Glauber dynamics of the Ising ferromagnet on the cubic lattice with a site on every edge

Every site of the cubic lattice with a site on every edge (each corner site has 6 neighbours; each edge site has 2 neighbours) has a spin + or −. A configuration's weight has a factor 5/2 per bond with equal spins. At rate 1 each site is redrawn given the rest. Bound the generator's least nonzero decay rate Δ, for all large periodic systems whose sides are multiples of 6 cells.

All bounds and ranges are rounded outwards (lower limits down, upper ones up).

Dobrushin's bound. A one-site difference between two coupled copies heals at rate 1. It spreads to a neighbour no faster than its influence, the total variation by which it changes that neighbour's law. So Δ ≥ 1 − Σ influence. Throughout, outside neighbours are treated as independent, even if shared or adjacent, which only adds cases. A site's law, as one neighbour (the partner) changes, with one row for each value of its odds:
other neighbours | odds +:− without the partner | P(+) if the partner is +, − | influence (decimals rounded up)
corner site:
+++++ | 3125:32 | 15625/15689, 625/641 | 0.0209
++++− | 125:8 | 625/641, 25/29 | 0.1130
+++−− | 5:2 | 25/29, 1/2 | 21/58
++−−− | 2:5 | 1/2, 4/29 | 21/58
+−−−− | 8:125 | 4/29, 16/641 | 0.1130
−−−−− | 32:3125 | 16/641, 64/15689 | 0.0209
edge site:
+ | 5:2 | 25/29, 1/2 | 21/58
− | 2:5 | 1/2, 4/29 | 21/58
Here weighting corner and edge sites 7:4 multiplies each term by the neighbour's weight over the site's, and 1 − max((24/7)·21/58, (7/2)·21/58) is about −0.27, so it fails.

Pairs. Minus the generator is a sum H of projectors hₓ = 1 − (conditional average over site x), which commute unless adjacent, so H² ≥ H + Σ{h,h′} over bonds. Also {h,h′} ≥ −c(th + h′/t) for any t > 0, with c the two sites' maximal correlation given the rest. The largest distinct values:
their odds without each other | joint weights | c²
5:2, 5:2 | [[25,4], [4,4]] | 84²/(29·8·29·8) = 441/3364
So the largest c equals the largest influence, and this gains nothing on Dobrushin.

Clusters. A semidefinite program shares the products in H² among the bonds and the connected sets of k sites, so that each set's Σb{h,h′} + Σah is ≥ 0 for every boundary. Then Δ ≥ 1 − Σa, summed over the sets that contain a site.
k | shapes | boundary cases | Δ ≥ (each a constant) | Δ ≥ (each a depends on the neighbours) | unknowns in the latter | seconds
2 | 1 | 12 | fails (≈ −0.25) | fails (≈ −0.20) | 16 | 0.03
3 | 2 | 48 | fails (≈ −0.25) | fails (≈ −0.13) | 54 | 0.09
4 | 2 | 88 | fails (≈ −0.19) | fails (≈ −0.087) | 84 | 0.5
5 | 4 | 259 | fails (≈ −0.12) | fails (≈ −0.059) | 158 | 6

Upper bound. Δ ≤ ⟨H²⟩/⟨H⟩ for any test function. Take Σεₓuₓ, with u = 1, −1 on +, − and ε of one sign, of size 2:1 on corner and edge sites. With dₓ = hₓuₓ, the ratio is 1 + 2Σ_bonds Re(ε*ε′)⟨dd′⟩/Σ_sites |ε|²⟨d²⟩. Each average lies between its extremes over all boundary conditions of a surrounding patch:
patch | ⟨d²⟩ corner | ⟨d²⟩ edge | ⟨dd′⟩ | Δ ≤
8 sites (0.02 s) | 0.195 to 0.443 | 0.529 to 0.899 | −0.161 to −0.07 | 0.625
10 sites (0.03 s) | 0.196 to 0.442 | 0.535 to 0.889 | −0.16 to −0.071 | 0.616
14 sites (0.04 s) | 0.199 to 0.44 | 0.566 to 0.839 | −0.158 to −0.074 | 0.585
20 sites (0.4 s) | 0.211 to 0.434 | 0.568 to 0.837 | −0.158 to −0.075 | 0.577
Per cell, the last is 1 + (−24·0.075)/(4·0.434 + 3·0.837). So Δ ≤ 0.577, and none of these lower bounds is positive.